Band bottom of a face-centred cubic array of quantum dots with space group Fd3̄m

A particle in the infinite continuum has H = −∇²/(4π²) + V. The cell is spanned by perpendicular vectors of length 1, with extra translations (0, 1/2, 1/2), (1/2, 0, 1/2) and (1/2, 1/2, 0). With centres in fractional coordinates, V = −20 in cubes of side 0.24 (parallel to the axes) centred at (0, 0, 0), (0, 1/4, 1/4), (1/4, 0, 1/4) and (1/4, 1/4, 0); V = −40 in cubes of side 0.12 (parallel to the axes) centred at (0, 0, 1/2), (0, 1/4, 3/4), (1/4, 0, 3/4) and (1/4, 1/4, 1/2); and V = 0 elsewhere. Bound its least energy E₀.

Bounds are rounded outwards (lower ones down, upper ones up), and each term in a sum's upper bound is rounded up. Percentage widths come from the printed numbers.

The cubes fill f = 16×0.24³ ≈ 0.221184 and 16×0.12³ ≈ 0.027648 of the cell. So ⟨V⟩ ≈ −5.5296, its variance is σ² ≈ 102.13, and −40 ≤ E₀ ≤ −5.52. Wave vectors are listed in the reciprocal basis, so exp(2πi G·r) is periodic for integers G = (h, j, l) that are all even or all odd, and |G|² = h² + j² + l². The ground state is periodic, and every wave but the constant has kinetic energy t = |G|² ≥ 3. Temple's bound fails, since 3 − 40 doesn't exceed ⟨V⟩. Capping all those t at 3 lowers H to 3 + V minus 3 times the projector on the constant. So E is a lower bound if 3 + V − E is positive, with harmonic mean at least 3. At E = −37.1 that mean is 1/(0.221184/20.1 + 0.027648/0.1 + 0.751168/40.1) ≈ 3.266.

The Fourier coefficients are V(G) = Σ V f F S, where F is the product of sin x/x at x = π × side × each Cartesian component of G, and S is the mean of exp(−2πi G·r) over the centres. Let w sum |V(G)|² over a set of equivalent G, so that by Parseval the w total σ². Among the first shells, it vanishes for (2, 0, 0), (2, 2, 0) and (4, 2, 0). Off the constant, H ≥ t − 40, so by the Schur complement any E below −37 with Σ w/(t − 40 − E) ≤ ⟨V⟩ − E is a lower bound. Try E = −37.42, with F and w calculated from unrounded values:

G | count | t | F | S | w | w/(t − 2.58) ≤
(1, 1, 1) | 8 | 3 | 0.748, 0.931 | −0.5, 0.5 | 10.4052 | 24.775
(3, 1, 1) | 24 | 11 | 0.281, 0.763 | 0.5, −0.5 | 0.953 | 0.114
(2, 2, 2) | 8 | 12 | 0.290, 0.748 | 1, 1 | 35.62 | 3.782
(4, 0, 0) | 6 | 16 | 0.042, 0.662 | 1, 1 | 5.03 | 0.375
(3, 3, 1) | 24 | 19 | 0.105, 0.625 | 0.5, −0.5 | 0.304 | 0.019

The remaining 49.82, or 49% of σ², has t ≥ 24 and adds at most 2.326. The total, 31.391, is under ⟨V⟩ − E ≥ 31.890, so E₀ ≥ −37.42, which is worse than −37.1.

Now keep all waves below t = Λ, and write [g] for a function's matrix in them. Schur's bound subtracts ([V²] − [V]²)/(Λ − 40 − E) from [V]. Capping the kinetic energy at Λ replaces [V] by [1/(Λ + V − E)]⁻¹ − Λ + E, since a positive g is at least [1/g]⁻¹. Either way, E is a lower bound if t plus that matrix has no eigenvalue below E.

waves | Λ | Ritz (upper) | Schur | capped | width/(⟨V⟩ − E₀) | time
1 | 3 | −5.52 | −39.97 | −37.10 | 326% | 7 ms
15 | 8 | −8.34 | −36.15 | −32.55 | 250% | 9 ms
59 | 16 | −11.81 | −34.72 | −26.78 | 154% | 24 ms
169 | 32 | −12.69 | −28.00 | −20.35 | 79% | 0.1 s
411 | 56 | −14.05 | −20.31 | −17.49 | 35% | 0.5 s
965 | 99 | −15.22 | −16.73 | −16.38 | 12% | 3.2 s

So −16.38 ≤ E₀ ≤ −15.22. The table's percentages take ⟨V⟩ − E₀ as 9.6904. From 169 waves on, the width falls about as Λ^−1.7. The Ritz state has kinetic energy 15, and 0.22% and 75% of its weight in the two sets of cubes, which fill 22% and 2.8%.

Second-order perturbation theory has Σw/t ≈ 3.468 + 0.087 + 2.968 + 0.314 + 0.016, plus at most 2.076. Its energy, in [−14.46, −12.38], is provably too high.

At other strengths:

V scaled by | ⟨V⟩ | capped, one wave | E₀ from 411 waves
−1 | 5.53 | 0.67 | [2.03, 2.21]
0.25 | −1.38 | −7.13 | [−1.963, −1.927]
1 | −5.53 | −37.10 | [−17.49, −14.05]
4 | −22.12 | −157.09 | [−133, −107]